A stack of two layers of electrons

Fermions with the Coulomb interaction fill parallel planes, each with density 1/(πr_s²) and a neutralizing background in that plane, with no tunnelling. In Hartree units, we bound the ground-state energy per particle, ε, for d = 15, 40 and 100.

Layer | Height z | Charge | r_s | Flavours | Mass
1 | 0 | −1 | 40 | 4 | 2
2 | d | −1 | 30 | 2 | 5

Bounds on ε are rounded outwards (lower ones down, upper ones up). Gaps and the trial's gain come from the printed numbers.

A layer with ν flavours has kinetic energy at least t = 1/(ν m r_s²), and its Fermi sea has the exchange energy −8/(3π√ν r_s). From above, each layer is independently a sea, a polarized sea or a crystal (a polarized determinant of Gaussians on a triangular lattice). Let x be its share of the particles.

Layer | Share x | t | Exchange | Best state | Kinetic | Potential
1 | 9/25 | 0.0000781 | −0.0106 | crystal | 0.00141 | −0.02649
2 | 16/25 | 0.000111 | −0.0200 | crystal | 0.00117 | −0.03555
So Σxt = 0.000099 and ε ≤ −0.0310.

From below (Onsager, Lieb–Narnhofer), smear each charge of layer i, and its background, over a ball of radius Rᵢ, and let zᵢⱼ be the layers' distances. By Newton's theorem that can only lower repulsion. The smeared energy is positive, once the self-energies 3x/(5R) are added. A sheet's potential is −2πn|z|, so unsmearing the backgrounds costs xᵢ⟨|zᵢⱼ + h − h′| − zᵢⱼ⟩/r_s,j² for each ordered pair of layers, h and h′ being heights in their balls. Within a layer that's 18xR/(35r_s²). For hollow shells 3/5 and 18/35 become 1/2 and 2/3.

d = 15 | 1 | 2
R | 29 | 27
R/r_s | 0.73 | 0.90
self-energy | 0.007448 | 0.014222
own background | 0.003356 | 0.009874
The overlap 1–2 (29 + 27 > 15) costs 0.003188. So ε ≥ 0.000099 − 0.021670 − 0.013230 − 0.003188, which certifies −0.0380.

d = 40 | 1 | 2
R | 38 | 31
R/r_s | 0.95 | 1.0
self-energy | 0.005684 | 0.012387
own background | 0.004397 | 0.011337
The overlap 1–2 (38 + 31 > 40) costs 0.000325. So ε ≥ 0.000099 − 0.018071 − 0.015734 − 0.000325, which certifies −0.0341.

d = 100 | 1 | 2
R | 43 | 32
R/r_s | 1.1 | 1.1
self-energy | 0.005023 | 0.012000
own background | 0.004976 | 0.011703
No two layers' balls overlap. So ε ≥ 0.000099 − 0.017023 − 0.016679, which certifies −0.0337.

ε ≥ | d = 15 | d = 40 | d = 100
equal shells | −0.0398 (R = 22) | −0.0356 (R = 27) | −0.0353 (R = 28)
unequal shells | −0.0398 | −0.0354 | −0.0350
unequal balls | −0.0380 | −0.0341 | −0.0337
best gap/0.0311, the trial's gain over Σxt | 23% | 10% | 8.7%